Raising a lower bound a few pairs of Majorana operators at a time: 4 electrons in 4 orbitals of performic acid with its O1–C bond stretched to 1.95 Å

Performic acid (CH₂O₃, SMILES O=COO, with its heavy atoms numbered from the left), with its O1–C bond stretched from 1.20 to 1.95 Å. Bond lengths in Å: C–O3 1.32; C–H5 1.10. We keep 4 electrons in 4 localized RHF/cc-pVDZ orbitals, and freeze the other 28. Filled in the mean field: 1 = σ(C–H5), 2 = p(O1). Empty: 3 = π*(C–O3), 4 = σ*(C–H5).

Let a_p and b_p remove an up and a down electron from orbital p, and E_pq = a_p†a_q + b_p†b_q. Then H = Σ h_pq E_pq + ½ Σ (pq|rs) (E_pq E_rs − δ_qr E_ps) is defined by these rounded integrals, with h_pq = h_qp and (pq|rs) = (qp|rs) = (rs|pq). Any others are set to zero. That can drop small repulsion integrals, apart from their mean field, which we add to h. With that and the rounding, this H is only a model of the active space. Energies are in millihartree.
h11 = −1932, h22 = −1661, h33 = −1322, h44 = −1032, h14 = −73, h23 = 21
(11|11) = 710, (11|22) = 219, (11|33) = 476, (11|44) = 641, (22|22) = 755, (22|33) = 261, (22|44) = 217, (33|33) = 563, (33|44) = 462, (44|44) = 636
(13|13) = 36, (14|14) = 154, (23|23) = 17, (34|34) = 26
(11|14) = 14, (11|23) = 29, (22|14) = 30, (22|23) = −76, (33|14) = 112, (33|23) = 35, (44|14) = −7, (44|23) = 28
(12|13) = 3, (12|34) = 2, (13|24) = 2, (13|34) = 27, (14|23) = 9, (24|34) = 2

Number the spin orbitals so that c_p = a_p and c_(p+4) = b_p. Take the Majorana operators x_j = c_j† + c_j and w_j = c_j† − c_j, the second without its usual factor of i, to keep everything real. They all anticommute, and x_j† = x_j, w_j† = −w_j, x_j² = 1 and w_j² = −1. The occupation of spin orbital j is (1 − x_j w_j)/2. Then H is the average of this sum and its image under the exchange of up and down, j ↔ j + 4:
−3121.5 + 336 x1w1 − 59 x1w4 + 59 w1x4 + 595 x2w2 − 55 x2w3 + 55 w2x3 − 119 x3w3 − 516 x4w4 + 109.5 x1w1x2w2 + 13 x1w1x2w3 − 13 x1w1w2x3 + 220 x1w1x3w3 + 243.5 x1w1x4w4 + 177.5 x1w1x5w5 + 7 x1w4x5w5 − 7 w1x4x5w5 + 109.5 x1w1x6w6 + 14.5 x1w1x6w7 − 14.5 x1w1w6x7 + 238 x1w1x7w7 + 320.5 x1w1x8w8 + 15 x1x2w2w4 + 3.5 x1x2w3w4 − 3.5 x1w2x3w4 + 1.5 x1w3x5w6 − 1.5 w1x3x5w6 + x1w2x7w8 − x1w2w7x8 + 42.5 x1x3w3w4 + 9 x1w3x5w7 − 1.5 x1w3w5x6 − 18 x1w3w5x7 + x1w3x6w8 − x1w3w6x8 + 13.5 x1w3x7w8 − 13.5 x1w3w7x8 + 38.5 x1w4x5w8 − 77 x1w4w5x8 + 15 x1w4x6w6 + 4.5 x1w4x6w7 − 4.5 x1w4w6x7 + 56 x1w4x7w7 − 3.5 x1w4x8w8 − 15 w1x2w2x4 − 3.5 w1x2w3x4 + 1.5 w1x3w5x6 − w1x2x7w8 + w1x2w7x8 + 3.5 w1w2x3x4 − 42.5 w1x3w3x4 + 9 w1x3w5x7 − w1x3x6w8 + w1x3w6x8 − 13.5 w1x3x7w8 + 13.5 w1x3w7x8 + 38.5 w1x4w5x8 − 15 w1x4x6w6 − 4.5 w1x4x6w7 + 4.5 w1x4w6x7 − 56 w1x4x7w7 + 3.5 w1x4x8w8 + 122 x2w2x3w3 + 108.5 x2w2x4w4 + 188.75 x2w2x6w6 − 38 x2w3x6w6 + 38 w2x3x6w6 + 130.5 x2w2x7w7 + 108.5 x2w2x8w8 + 13 x2w3x4w4 + 4.25 x2w3x6w7 − 8.5 x2w3w6x7 + 17.5 x2w3x7w7 + 14 x2w3x8w8 + x2w4x7w8 − x2w4w7x8 − 13 w2x3x4w4 + 4.25 w2x3w6x7 − 17.5 w2x3x7w7 − 14 w2x3x8w8 − w2x4x7w8 + w2x4w7x8 + 218 x3w3x4w4 + 140.75 x3w3x7w7 + 231 x3w3x8w8 + 6.5 x3w4x7w8 − 13 x3w4w7x8 + 6.5 w3x4w7x8 + 159 x4w4x8w8

E₀ is the lowest energy of this finite-basis H for N↑ = 2 up and N↓ = 2 down electrons. ⟨H⟩ is linear in the moments, the expectation values of products of Majorana operators. As H is real, we can take the state to be real. Then products that are minus their own adjoint have moment zero, and so do those that change N↑ by an odd number. We also average the state over the exchange, so that images have the same moment. Minimizing ⟨H⟩ over all values of the moments that meet a chosen set of necessary conditions is a semidefinite program, and gives a lower bound (the moment or sum-of-squares hierarchy, or bootstrap).

The conditions that we impose are:
- Box bounds: every moment is within ±1.
- The square O†O has ⟨O†O⟩ ≥ 0 for every real combination O of the operators in a chosen basis, so that their moment matrix ⟨A†B⟩ is positive semidefinite. The basis can hold 1 and any product of two Majorana operators. The matrix has two blocks: mixed, for those that change N↑ by one, and same-spin, for the others. A moment enters the program when it first appears in H or in a condition, so a larger basis can bring new unknowns. So we test a candidate on the known part of its matrix, leaving out the operators whose products with it are new moments.
- Sum rules: ⟨(2N↑ − 4)P⟩ = ⟨(2N↓ − 4)P⟩ = 0 for every operator P that the basis can hold, where 2N↑ = 4 − x1w1 − x2w2 − x3w3 − x4w4 and 2N↓ = 4 − x5w5 − x6w6 − x7w7 − x8w8.

This H is small enough to diagonalize, so we do that first. To make a trial state, we take the main kets of the exact lowest state, and optimize and round their amplitudes. This trial state, which we don't normalize, gives an upper bound. Its kets give the occupations of the spin orbitals, whose creators stand in that order.
ψ = 100|11001100⟩ − 9|01010101⟩ − 3|01100110⟩ − |10101010⟩ + |01011010⟩ + |10100101⟩
Its energy is U ≈ −4859.902, and its correlation energy, counted from its first ket, is 14.9. By the gap we mean U minus the lower bound, and by a gain or loss a rise or fall of the lower bound. We also use E₀ to judge our progress and decide when to stop.

We start with these operators in the basis:
Block same-spin: 1, x1w1, x2w2, x3w3, x4w4, x5w5, x6w6, x7w7, x8w8
The bound is then −5716.

At each step we look for single operators or small groups that would rule out the current minimizer, and shortlist them, mainly by cheap estimates that use ψ. We try each candidate by solving again, and keep the one that raises the bound most per operator. Those that we show or work through are picked afterwards: the winner, and a sample that favours large gains and violations. Choices are made before rounding, and ties or very near ties are broken arbitrarily. Gains, losses and computed bounds follow from the rounded gaps, so a very small gain or loss shows as zero. Moments, matrix entries, weights and other diagnostics are each rounded from unrounded values, so they can disagree in the last digits, or show as zero when small. Numbers are computed in floating point unless they are called proved. Proved bounds are rounded outwards, and the windows between them come from the printed numbers, as do percentages. By the minimizer we mean the optimal moments, taken near their analytic centre if they aren't unique.

The dual solution is a certificate: it writes ⟨H⟩ as the bound plus nonnegative terms, such as weighted squares. A term's slack is its value in ψ, so the slacks add up to the gap and show where the bound, or ψ, falls short. In a tight certificate, an operator's square can therefore have a large weight only if the operator nearly annihilates ψ. A certificate's split into squares isn't unique, so squares that we quote in different places can come from different splits. In tables, O combines the new operators, and perhaps some already in the basis, so that its square has a negative average at the minimizer.

Step 1. The gap is 856. We try 22 candidates, and show 9.
Terms with most slack, taking at most one from each block: 77(1 − ⟨x1w4w5x8⟩) has 63; 59(1 − ⟨x1w4⟩) has 59.
The off-diagonal moments that lower the minimizer's energy most, relative to ψ, are ⟨x1w4w5x8⟩ = 1 (0.18 in ψ; coefficient −77 in ⟨H⟩, counting every term with this moment), ⟨x1w4⟩ = 1 (0.00 in ψ; coefficient −59 in ⟨H⟩) and ⟨w1x4⟩ = −1 (0.00 in ψ; coefficient 59 in ⟨H⟩).
add | O | ⟨O†O⟩ | in ψ | gain
x1x4 | x1w1 − 0.7 x1x4 + 0.7 | −0.82 | 0.61 | 110
x1w4 | x1w4 − x5w5 − x8w8 | −3.0 | 1.0 | 203
x1w4, w1x4, w5x8 | x3w3 − w5x8 + 0.7 x1w4 − 0.7 w1x4 − 1 | −9.3 | 2.5 | 295
w1x4 | w1x4 + x5w5 + x8w8 | −3.0 | 1.0 | 203
w2w3 | x2w2 + 0.7 w2w3 − 0.7 x5w5 | −0.69 | 0.61 | 87
x5w8 | x1w1 + x4w4 − x5w8 | −3.0 | 1.0 | 203
w5x8 | x1w1 + x4w4 + w5x8 | −3.0 | 1.0 | 203
w6w7 | x6w6 − 0.7 x1w1 + 0.7 w6w7 | −0.69 | 0.61 | 87
w3x8, w3w8, x4x7 | w3w8 − 0.7 w3x8 + 0.7 x4x7 | −0.82 | 0.61 | 13
We keep x1w4. The new certificate has x1w4 in the square of x4w4 + 0.73 x7w7 + 0.49 x3w3 + 0.29 x1w4 − 2.1 + …, with weight 97, and its cross terms with x1w4 supply 28 of the coefficient 42.5 of ⟨x1x3w3w4⟩ in ⟨H⟩.

Step 2. The gap is 653. We try 22 candidates, and show 7.
(a) The minimizer has ⟨x2w3⟩ = 1 (0.00 in ψ; coefficient −55 in ⟨H⟩), ⟨x2w3x6w6⟩ = 1 (0.00 in ψ; coefficient −38 in ⟨H⟩) and ⟨x2w2⟩ = −0.87. For O = x2w2 − x6w7 + 1,
⟨O†O⟩ = 3 − 2⟨x2w3x6w6⟩ + 2⟨x2w2⟩ − 2⟨x2w3⟩ = 3.00 − 2.00 − 1.74 − 2.00 = −2.74, against 1.0 in ψ.
Adding x6w7 would constrain ⟨x2w3⟩, ⟨x2w3x6w6⟩, ⟨x1w4x6w7⟩ and ⟨x2w3x7w7⟩, whose box-bound terms have slack 55 + 52 + 4 + 3 = 114. It gains 157.
(b) The minimizer has ⟨x3w4w7x8⟩ = 1 (−0.01 in ψ; coefficient −13 in ⟨H⟩) and ⟨x4w4⟩ = 0.99. For O = w4x8 + 0.7 x3w7 − 0.7 x4x8,
⟨O†O⟩ = 1.98 − 1.4⟨x3w4w7x8⟩ − 1.4⟨x4w4⟩ = 1.98 − 1.40 − 1.39 = −0.81, against 0.61 in ψ.
Adding x3w7, x4x8 and w4x8 would constrain ⟨x3w4w7x8⟩, whose box-bound term has slack 13. They gain 11.
Gains from other candidates: w1x4 → 81; x2w3 → 154; x2w3, w2x3 and w5x8 → 286; w2x3, w5x8 and x6w7 → 291; w5x8 → 91.
We keep x6w7.

Step 3. The gap is 496. We try 20 candidates, and show 8.
Terms with most slack: 77(1 − ⟨x1w4w5x8⟩) has 63; 52(1 + ⟨w2x3x6w6⟩) has 52; 45(1 − ⟨w1x4x7w7⟩) has 45.
Off the diagonal, the energy is lowered most by ⟨x1w4w5x8⟩ = 1 (0.18 in ψ; coefficient −77 in ⟨H⟩), ⟨w1x4x7w7⟩ = 1 (0.00 in ψ; coefficient −56 in ⟨H⟩) and ⟨w1x3w3x4⟩ = 1 (0.00 in ψ; coefficient −42.5 in ⟨H⟩).
The minimizer has ⟨x1w4x6w7⟩ = 0.68 (−0.02 in ψ; coefficient 4.5 in ⟨H⟩) and ⟨x4w4⟩ = 0.99. For O = x1w4 − 0.8 x1x4 − 0.6 x6w7,
⟨O†O⟩ = 2 − 1.6⟨x4w4⟩ − 1.2⟨x1w4x6w7⟩ = 2.00 − 1.58 − 0.82 = −0.40, against 0.45 in ψ.
Adding x1x4 gains 11.
Other candidates:
add | O | ⟨O†O⟩ | in ψ | gain
w1x4 | w1x4 + x5w5 + x8w8 | −3.0 | 1.0 | 80
x2x3 | x5w5 − 0.7 x2w2 − 0.5 x6w6 + 0.3 x2x3 + 0.1 x6w7 | −0.064 | 0.18 | 3
w2x3 | w2x3 − 0.9 x5w5 − 0.9 x7w7 | −2.3 | 1.0 | 35
w2x3, x5w8, w6x7 | x1w4 − w2x3 + x5w8 − w6x7 | −8.0 | 3.5 | 45
w2x3, w5x8, w6x7 | x1w4 − w2x3 − w5x8 − w6x7 | −8.0 | 3.5 | 143
w5x8 | x1w1 + x4w4 + w5x8 | −3.0 | 1.0 | 95
x3w7, x4x8, w4x8 | w4x8 + 0.7 x3w7 − 0.7 x4x8 | −0.81 | 0.61 | 11
We keep w5x8.

Step 4. The gap is 401. We try 18 candidates, and show 11.
(a) The minimizer has ⟨x1w4w5x8⟩ = 0.99 (0.18 in ψ; coefficient −77 in ⟨H⟩) and ⟨x4w4⟩ = 1.00. For O = w5x8 − 0.7 x1w4 − 0.7 w5w8,
⟨O†O⟩ = 1.98 − 1.4⟨x1w4w5x8⟩ − 1.4⟨x4w4⟩ = 1.98 − 1.39 − 1.40 = −0.81, against 0.35 in ψ.
Adding w5w8 gains 75.
(b) The minimizer has ⟨x3w4w7x8⟩ = 1 (−0.01 in ψ; coefficient −13 in ⟨H⟩). For O = x4w8 + 0.7 w3x7 − 0.7 x4x8,
⟨O†O⟩ = 1.98 − 1.4⟨x3w4w7x8⟩ − 1.4⟨x4w4⟩ = 1.98 − 1.40 − 1.40 = −0.82, against 0.61 in ψ.
Adding w3x7, x4x8 and x4w8 would constrain ⟨x3w4w7x8⟩, whose box-bound term has slack 13. They gain 12.
Gains from other candidates: x1x4 → 73; w1w4 → 71; x2w3 → 13; w2x3 → 39; w2w3 → 5; x5x8 → 72; x5x8 and x5w8 → 125; x5w8 and w5w8 → 126; w6x7 → 34.
We keep w5w8. To see why w5w8 and w5x8 go together, note that w5w8|11001100⟩ = w5x8|11001100⟩. So this ket of ψ is annihilated by w5w8 − w5x8. Its square averages to 0.032 in ψ, against 1.0 for w5w8 alone. The new certificate has w5w8 in the square of w5x8 − 0.98 w5w8 + 0.39 x8w8 − 0.24 x1w4 + …, with weight 161.

Step 5. The gap is 326. We try 17 candidates, and show 9.
(a) The minimizer has ⟨x3w4w7x8⟩ = 1 (−0.01 in ψ; coefficient −13 in ⟨H⟩) and ⟨x4w4⟩ = 0.98. For O = w3w8 − 0.7 w3x8 + 0.7 x4x7,
⟨O†O⟩ = 1.98 − 1.4⟨x4w4⟩ − 1.4⟨x3w4w7x8⟩ = 1.98 − 1.37 − 1.40 = −0.79, against 0.61 in ψ.
Adding w3x8, w3w8 and x4x7 would constrain ⟨x3w4w7x8⟩, whose box-bound term has slack 13. They gain 10.
(b) The minimizer has ⟨x1w4x5w8⟩ = −1 (−0.18 in ψ; coefficient 38.5 in ⟨H⟩) and ⟨x1w1⟩ = −1.00. For O = x5w8 + 0.7 x1w4 + 0.7 w5w8,
⟨O†O⟩ = 1.98 + 1.4⟨x1w4x5w8⟩ + 1.4⟨x1w1⟩ = 1.98 − 1.40 − 1.40 = −0.82, against 0.36 in ψ.
Adding x5w8 would constrain ⟨x1w4x5w8⟩ and ⟨x1x2w3w4⟩, whose box-bound terms have slack 32 + 4 = 36. It gains 51.
Gains from other candidates: x1x4 → 10; w1x4 → 39; w1w4 → 13; w2x3 → 42; w2x3, x5w8 and w6x7 → 100; w6x7 → 32; w6w7 → 2.
We keep x5w8. Note that x5w8|11001100⟩ = −w5w8|11001100⟩. So this ket of ψ is annihilated by x5w8 + w5w8. Its square averages to 0.036 in ψ, against 1.0 for x5w8 alone. The new certificate has x5w8 in the square of w5w8 + 0.66 x5w8 − 0.35 w5x8 + 0.13 x1w4 + …, with weight 234, and its cross terms with x5w8 supply all of the coefficient 38.5 of ⟨x1w4x5w8⟩ in ⟨H⟩.

Step 6. The gap is 274.5. We try 16 candidates, and show 9.
Terms with most slack: 52(1 + ⟨w2x3x6w6⟩) has 52; 39(1 + ⟨w1x4w5x8⟩) has 32.
Off the diagonal, the energy is lowered most by ⟨w2x3x6w6⟩ = −1 (0.00 in ψ; coefficient 38 in ⟨H⟩), ⟨w1x4w5x8⟩ = −1 (−0.18 in ψ; coefficient 38.5 in ⟨H⟩) and ⟨x2w3⟩ = 0.35 (0.00 in ψ; coefficient −55 in ⟨H⟩).
add | O | ⟨O†O⟩ | in ψ | gain
x1x4 | w5x8 + 0.9 x1x4 − 0.9 x1w4 + 0.9 x5w8 | −0.13 | 0.007 | 0.7
w1x4 | w1x4 − 0.6 x6w7 + 0.5 x1w4 + 0.5 w5x8 | −1.1 | 0.76 | 35.7
w2x3 | w2x3 − 0.9 x5w5 − 0.9 x7w7 | −2.3 | 1.0 | 42.9
w2w3 | x2w2 + 0.9 x6w6 + 0.3 w2w3 − 0.2 x6w7 + 1.6 | −0.094 | 0.22 | 2.5
w6x7 | w6x7 − 0.9 x1w1 + 0.6 x2w2 − 0.6 x3w3 | −2.8 | 1.1 | 37.4
x3w7, x4x8, w4x8 | w4x8 + 0.7 x3w7 − 0.7 x4x8 | −0.80 | 0.61 | 10.5
x3x8, x3w8, w4w7 | x3x8 − 0.7 x3w8 + 0.7 w4w7 | −0.80 | 0.61 | 10.5
x3x8, x4w7, w4w7 | w4w7 + 0.7 x3x8 − 0.7 x4w7 | −0.80 | 0.61 | 10.5
w3x7, x4x8, x4w8 | x4w8 + 0.7 w3x7 − 0.7 x4x8 | −0.80 | 0.61 | 10.5
We keep w2x3.

Step 7. The gap is 231.6. We try 15 candidates, and show 9.
add | O | ⟨O†O⟩ | in ψ | gain
w1x4 | w1x4 + 0.9 w2x3 − 0.9 x6w7 | −1.8 | 2.6 | 38.9
w1w4 | x1w4 + 0.9 w1w4 − 0.8 w2x3 + 0.8 x6w7 + 0.7 | −0.22 | 1.8 | 0.2
x2x3 | x2x3 + w2x3 − x6w7 − 0.9 x3w3 | −1.4 | 1.8 | 31.7
x2w3 | x2w3 − 0.6 w5x8 + 0.6 x6w7 + 0.5 x7w7 | −1.2 | 1.9 | 6.5
x2w3, x6x7, w6x7 | w5x8 + w6x7 − 0.8 x2w3 + 0.5 x6x7 | −2.4 | 1.8 | 52.9
w2w3 | w2x3 − w2w3 − x6w7 − 0.9 x3w3 | −1.4 | 1.8 | 32.0
x6x7 | w2x3 + x6x7 − x6w7 − 0.9 x7w7 | −1.4 | 1.8 | 32.1
w6x7 | w6x7 + 0.6 w2x3 + 0.6 w5x8 − 0.5 x3w3 | −1.3 | 1.9 | 5.5
w3x7, x4x8, x4w8 | x4w8 + 0.7 w3x7 − 0.7 x4x8 | −0.80 | 0.61 | 10.9
We keep w1x4. Note that w1x4|11001100⟩ = −x1w4|11001100⟩. So this ket of ψ is annihilated by w1x4 + x1w4. Its square averages to 0.004 in ψ, against 1.0 for w1x4 alone. The new certificate has w1x4 in the square of w5w8 − 0.52 w5x8 + 0.5 x5w8 − 0.42 w1x4 − 0.2 x1w4 + …, with weight 89, and its cross terms with w1x4 supply all of the coefficient 38.5 of ⟨w1x4w5x8⟩ in ⟨H⟩.

Step 8. The gap is 192.7. We try 14 candidates, and show 10.
Terms with most slack: the square of x3w3 + 0.95 x1w1 + 0.94 x4w4 − 1.36 + … with weight 84 has 40; 18(1 − ⟨x1w3w5x7⟩) has 17; 14(1 + ⟨x1w3x7w8⟩) has 14.
(a) The minimizer has ⟨w2x3x6w6⟩ = −0.83 (0.00 in ψ; coefficient 38 in ⟨H⟩), ⟨x2w3w6x7⟩ = 0.48 (0.02 in ψ; coefficient −8.5 in ⟨H⟩), ⟨w2x3⟩ = 0.47 (0.00 in ψ; coefficient 55 in ⟨H⟩) and ⟨x3w3⟩ = 0.88. For O = w2x3 + x6x7 − x6w7 + 0.9 x6w6,
⟨O†O⟩ = 3.81 − 2⟨x2w3w6x7⟩ + 1.8⟨w2x3x6w6⟩ − 2⟨x3w3⟩ − 1.8⟨w2x3⟩ = 3.81 − 0.96 − 1.49 − 1.76 − 0.85 = −1.25, against 1.8 in ψ.
Adding x6x7 would bring in the new moment ⟨w1x2x3w4⟩. It gains 32.2.
(b) The minimizer has ⟨x1w3w7x8⟩ = 1 (0.00 in ψ; coefficient −13.5 in ⟨H⟩) and ⟨x4w4⟩ = 0.98. For O = w7x8 − 0.7 x1w3 − 0.7 w7w8,
⟨O†O⟩ = 1.98 − 1.4⟨x1w3w7x8⟩ − 1.4⟨x4w4⟩ = 1.98 − 1.40 − 1.37 = −0.79, against 0.60 in ψ.
Adding x1w3, w7x8 and w7w8 would bring in 6 new moments, and constrain ⟨x1w3w7x8⟩, whose box-bound term has slack 14. They gain 10.8, though none of them helps alone.
Gains from other candidates: x1w3, x7x8 and x7w8 → 10.8; x1x4 → 1.2; w1w4 → 1.2; x2x3 → 31.6; w2w3 → 31.6; x6x7 and w6x7 → 43.7; w6w7 → 32.2; x3x8, x3w8 and w4w7 → 10.4.
We keep x6x7.

Step 9. The gap is 160.5. We try 13 candidates, and show 9.
(a) The minimizer has ⟨x2w3x6w7⟩ = −1 (−0.02 in ψ; coefficient 4.25 in ⟨H⟩), ⟨x2w2x3w3⟩ = −1 and ⟨x2w3w6x7⟩ = −0.34. For O = x2w3 + 0.8 w2x3 + 0.8 x6w7,
⟨O†O⟩ = 2.28 + 1.6⟨x2w2x3w3⟩ + 1.6⟨x2w3x6w7⟩ + 1.28⟨x2w3w6x7⟩ = 2.28 − 1.60 − 1.60 − 0.44 = −1.36, against 0.68 in ψ.
Adding x2w3 would constrain ⟨x2w3x6w7⟩, whose box-bound term has slack 4. It gains 11.5.
(b) The minimizer has ⟨w2x3w6x7⟩ = −1 (−0.02 in ψ; coefficient 4.25 in ⟨H⟩). For O = x2w3 + w2x3 + x6w7 + w6x7,
⟨O†O⟩ = 4 + 4⟨x2w2x3w3⟩ + 2⟨x2w3x6w7⟩ + 4⟨x2w3w6x7⟩ + 2⟨w2x3w6x7⟩ = 4.00 − 4.00 − 2.00 − 1.36 − 2.00 = −5.36, against 0.01 in ψ.
Adding x2w3 and w6x7 would constrain ⟨x2w3x6w7⟩ and ⟨w2x3w6x7⟩, whose box-bound terms have slack 4 + 4 = 8. They gain 13.9, and separately they gain 11.5 and 11.5.
Gains from other candidates: x1x4 → 1.4; x2x3 → 6.9; w2w3 → 6.9; w6x7 → 11.5; x1x5, w1x5 and w3w6 → 1.2; x3x8, x3w8 and w4w7 → 10.5; w3x8, w3w8 and x4x7 → 10.5.
We keep x2w3. Note that x2w3|11001100⟩ = −w2x3|11001100⟩. So this ket of ψ is annihilated by x2w3 + w2x3. Its square averages to 0.004 in ψ, against 1.0 for x2w3 alone. The new certificate has x2w3 in the square of x2w3 + 0.99 w2x3 − 0.22 x7w7 + 0.38 + …, with weight 57.

Step 10. The gap is 149.0. We try 31 candidates, and show 4.
Off the diagonal, the energy is lowered most by ⟨x1w3w5x7⟩ = 1 (0.06 in ψ; coefficient −18 in ⟨H⟩), ⟨x1w3x7w8⟩ = −1 (0.00 in ψ; coefficient 13.5 in ⟨H⟩), ⟨x1w3w7x8⟩ = 1 (0.00 in ψ; coefficient −13.5 in ⟨H⟩) and ⟨w1x3x7w8⟩ = 1 (0.00 in ψ; coefficient −13.5 in ⟨H⟩).
Gains from some candidates: w6x7 → 2.4; x3w7, x4x8 and w4x8 → 10.4; w3x8, w3w8 and x4x7 → 10.4; w3x8, x4w7 and w4w7 → 5.3.
A larger group can help where its members can't. So when progress is slow, we may also add many of a block's operators at once, and repeatedly drop those that the certificate needs least. Of the groups along the way that are small enough for one step (never over 14) and keep over 15% of the gain that the pruning starts with, we take the one that gains most per operator. Blocks that lack fewer than four operators are left out. A dash means that the operators added gain too little to be worth pruning, or that pruning left no such group. In block mixed the pruning starts from only 40 of the missing operators.
block | missing operators | gain from all | group left by pruning | its gain | per operator
same-spin | 39 | 129.6 | x1w3, w1x3, w1w3, x3w4, w3x4, w5x7, x7w8, w7x8 | 99.0 | 12.4
mixed | 64 | 148.6 | x1x5, w1x5, x2x6, x2w6, w2x6, w2w6, x3w7 | 24.0 | 3.4
We keep x1w3, w1x3, w1w3, x3w4, w3x4, w5x7, x7w8 and w7x8.

Step 11. The gap is 50.0. We try 30 candidates, and show 6.
Terms with most slack: the square of x3w3 + 0.98 x7w7 + 0.96 x1w1 − 1.65 + … with weight 100 has 13; 9.0(1 + ⟨x1w3x5w7⟩) has 8.
Off the diagonal, the energy is lowered most by ⟨x1w3x5w7⟩ = −1 (−0.06 in ψ; coefficient 9 in ⟨H⟩), ⟨w2x3x6w6⟩ = −0.14 (0.00 in ψ; coefficient 38 in ⟨H⟩) and ⟨x2w3x6w6⟩ = 0.12 (0.00 in ψ; coefficient −38 in ⟨H⟩).
add | O | ⟨O†O⟩ | in ψ | gain
w2x4 | w2x4 − x7w8 + w7x8 | −2.9 | 1.0 | 2.5
x5w6 | x3w4 − w3x4 + x5w6 | −2.9 | 1.0 | 4.6
x5w7 | x1w3 + 0.7 w1w3 + 0.7 x5w7 | −0.79 | 0.52 | 7.1
w5x6 | x3w4 − w3x4 − w5x6 | −2.9 | 1.0 | 4.9
w6x8 | x3w4 − w3x4 − w6x8 | −2.9 | 1.0 | 3.8
x1x5, w2w7, w3w7 | x1x5 + 0.7 w2w7 + 0.7 w3w7 | −0.82 | 1.9 | 1.4
We keep x5w7.

Step 12. The gap is 42.9. We try 30 candidates, and show 10.
(a) The minimizer has ⟨x1w2x7w8⟩ = −1 (0.00 in ψ; coefficient 1 in ⟨H⟩), ⟨x1w2w7x8⟩ = 1 (0.00 in ψ; coefficient −1 in ⟨H⟩), ⟨w1x2x7w8⟩ = 1 (0.00 in ψ; coefficient −1 in ⟨H⟩), ⟨x1w1x2w2⟩ = 0.85, ⟨w1x2w7x8⟩ = −1 and ⟨x3w3x4w4⟩ = 0.85. For O = x3w4 − w3x4 + x5w6 − w5x6,
⟨O†O⟩ = 4 − 2⟨x3w3x4w4⟩ + 2⟨x1w2x7w8⟩ − 2⟨w1x2x7w8⟩ − 2⟨x1w2w7x8⟩ + 2⟨w1x2w7x8⟩ − 2⟨x1w1x2w2⟩ = 4.00 (diagonal) − 11.40 (cross terms) = −7.40, against 0.07 in ψ.
Adding x5w6 and w5x6 would bring in 9 new moments, and constrain ⟨x1w3x5w6⟩, ⟨w1x3x5w6⟩, ⟨x1w3w5x6⟩, ⟨w1x3w5x6⟩ and 4 more, whose box-bound terms have slack 1.5 + 1.5 + 1.5 + 1.5 + 4.0 = 10.0. They gain 9.8, and separately they gain 4.5 and 4.9.
(b) The minimizer has ⟨x1w3x5w6⟩ = −1 (0.00 in ψ; coefficient 1.5 in ⟨H⟩) and ⟨x1w1⟩ = −0.97. For O = x1x5 + 0.7 w1x5 + 0.7 w3w6,
⟨O†O⟩ = 1.98 + 1.4⟨x1w1⟩ + 1.4⟨x1w3x5w6⟩ = 1.98 − 1.36 − 1.40 = −0.78, against 0.61 in ψ.
Adding x1x5, w1x5 and w3w6 would constrain ⟨x1w3x5w6⟩, whose box-bound term has slack 1.5. They gain 1.2.
Gains from other candidates: x1w2, w1x2 and x2w4 → 13.0; x1x3 → 1.4; x5w6 → 4.5; x5w6, w5x6 and x6w8 → 13.6; x5w6, w5x6 and w6x8 → 13.5; x5x7 → 1.2; w5x6 → 4.9; w6x8 → 3.7.
We keep x5w6 and w5x6. Note that x5w6|11001100⟩ = w5x6|11001100⟩. So this ket of ψ is annihilated by x5w6 − w5x6. Its square averages to 0.037 in ψ, against 1.0 for x5w6 alone. The new certificate has x5w6 in the square of w1w3 + 0.56 x1w3 − 0.56 w1x3 + 0.41 x5w6 − 0.37 w5x6 + …, with weight 3.2, and its cross terms with x5w6 supply all of the coefficient −1.5 of ⟨w1x3x5w6⟩ in ⟨H⟩.

Step 13. The gap is 33.1. We try 30 candidates.
Terms with most slack: the square of x3w3 + 0.98 x7w7 + 0.95 x1w1 − 1.65 + … with weight 100 has 13; 4.3(1 + ⟨w2x3w6x7⟩) has 4.2.
Off the diagonal, the energy is lowered most by ⟨w2x3x6w6⟩ = −0.17 (0.00 in ψ; coefficient 38 in ⟨H⟩), ⟨x2w3x6w6⟩ = 0.14 (0.00 in ψ; coefficient −38 in ⟨H⟩), ⟨x3w4w7x8⟩ = 0.37 (−0.01 in ψ; coefficient −13 in ⟨H⟩) and ⟨w2x3w6x7⟩ = −1 (−0.02 in ψ; coefficient 4.25 in ⟨H⟩).
As a check, we then solve for each operator not yet in block same-spin, with these gains: x1x2 → 0.0; x1w2 → 0.0; x1x3 → 1.4; x1x4 → 0.3; w1x2 → 0.0; w1w2 → 0.0; w1w4 → 0.2; x2x3 → 0.5; x2x4 → 0.0; x2w4 → 3.5; w2w3 → 0.5; w2x4 → 2.7; w2w4 → 0.0; x3x4 → 0.0; w3w4 → 0.1; x5x6 → 0.0; x5x7 → 1.0; x5x8 → 0.4; w5w6 → 0.1; w5w7 → 0.0; x6x8 → 0.0; x6w8 → 3.8; w6x7 → 2.7; w6w7 → 0.2; w6x8 → 3.7; w6w8 → 0.0; x7x8 → 0.0; w7w8 → 0.1.
The best of these is also the best of our candidates. We keep x6w8.

Steps 14 to 16, showing only what we keep:
step | gap | add | O | ⟨O†O⟩ | in ψ | gain
14 | 29.28 | w6x8 | w6x8 − 0.9 x3w4 + 0.9 w3x4 | −2.3 | 1.0 | 3.66
15 | 25.62 | w6x7 | w2x3 + 0.7 x2w3 + 0.7 w6x7 | −0.66 | 0.57 | 2.77
16 | 22.85 | x1x3 | w1x3 + 0.9 x1x3 + 0.4 w5x7 | −0.11 | 0.15 | 1.65

Step 17. The gap is 21.20. We try 46 candidates, and show 7.
Off the diagonal, the energy is lowered most by ⟨x3w4w7x8⟩ = 0.64 (−0.01 in ψ; coefficient −13 in ⟨H⟩), ⟨x2w3w6x7⟩ = 0.51 (0.02 in ψ; coefficient −8.5 in ⟨H⟩) and ⟨x1w4w5x8⟩ = 0.22 (0.18 in ψ; coefficient −77 in ⟨H⟩).
Gains from some candidates: x2w4 and w2x4 → 0.13; x3x4 → 0.09; w3w4 → 0.10; x5x6 → 0.00; w6w8 → 0.32; x7x8 → 0.03; w3x8, w3w8 and x4x7 → 0.00.
We again add many operators at once and prune them. In block mixed the pruning starts from only 40 of the missing operators.
block | missing operators | gain from all | group left by pruning | its gain | per operator
same-spin | 24 | 1.76 | x3x4, w3w4 | 1.69 | 0.85
mixed | 64 | 20.79 | x2x6, x2w6, w2x6, w2w6 | 14.76 | 3.69
We keep x2x6, x2w6, w2x6 and w2w6.

Steps 18 to 24, showing only what we keep:
step | gap | add | O | ⟨O†O⟩ | in ψ | gain
18 | 6.44 | x2w7, w2w7 | x2x6 − x2w7 + w2x6 − w2w7 | −0.049 | 0.0016 | 1.13
19 | 5.31 | w3x7 | x2w6 + 0.5 x2x6 + 0.5 w2w6 + 0.14 w3x7 | −0.0072 | 0.015 | 0.30
20 | 5.01 | w2w3 | x2w3 + w2w3 − x6x7 + x6w7 | −0.35 | 0.005 | 0.98
21 | 4.03 | x5x8 | x5x8 − x5w8 − 0.6 x1w4 − 0.4 w1x4 | −0.0087 | 0.0020 | 0.34
22 | 3.69 | w1w5, x3x7, x3w7 | x3x7 − 0.5 x3w7 − 0.5 w3x7 + 0.1 w1w5 | −0.010 | 0.0023 | 0.84
23 | 2.851 | x1x5, x1w5, w1x5 | x1x5 + x1w5 + w1x5 + w1w5 | −0.16 | 0.14 | 0.710
24 | 2.141 | x4x8 | w1w5 + 0.5 x1w5 + 0.5 w1x5 + 0.2 x4x8 + 0.1 x3w7 | −0.020 | 0.0026 | 0.764

With 40 operators added, the bound is −4861.279 and the gap is 1.377. We stop here to keep the program small.

Gains from completing one block: same-spin → 0.444; mixed → 1.090.
Putting every allowed operator into the basis would leave a gap of 0.199.

To see which of the first 18 choices still matter, we take each out of the final basis in turn:
operators | gain when added | loss if removed now
x1w4 | 203 | 32.4
x6w7 | 157 | 4.25
w5x8 | 95 | 0.560
w5w8 | 75 | 0.324
x5w8 | 51 | 32.9
w2x3 | 42.9 | 0.168
w1x4 | 38.9 | 0.024
x6x7 | 32.2 | 0.050
x2w3 | 11.5 | 4.62
x1w3, w1x3, w1w3, x3w4, w3x4, w5x7, x7w8, w7x8 | 99.0 | 101.8
x5w7 | 7.1 | 8.36
x5w6, w5x6 | 9.8 | 7.00
x6w8 | 3.8 | 3.82
w6x8 | 3.66 | 2.83
w6x7 | 2.77 | 0.380
x1x3 | 1.65 | 0.250
x2x6, x2w6, w2x6, w2w6 | 14.76 | 15.34
x2w7, w2w7 | 1.13 | 0.240

The sum-of-squares certificate for the conditions that we chose, rounded to rational numbers and verified in exact arithmetic, proves E₀ ≥ −4861.279. These are some of its main squares:
weight | operator | slack
155 | w5x8 − 0.99 w5w8 − 0.18 x1w4 + 0.19 + … | 0.09
148 | x5w8 − 0.99 x5x8 + 0.11 x1w4 − 0.14 + … | 0.07
93 | x3x7 − 0.59 w3x7 − 0.4 x3w7 − 0.15 x1w5 + … | 0.12
90 | w1w5 + 0.53 x1w5 + 0.44 w1x5 + 0.18 x4x8 + … | 0.06
46 | w2x6 + x2x6 + 0.89 w2w6 + 0.89 x2w6 + … | 0.03
22 | w1x3 − 0.99 w1w3 − 0.34 x7w8 + 0.33 w7x8 + … | 0.33

With the trial state, we have proved −4861.279 ≤ E₀ ≤ −4859.901, a window of 1.378, or 9.2% of ψ's correlation energy. Our earlier diagonalization gave E₀ ≈ −4860.031, so the lower bound is off by 1.248 and the upper by 0.130.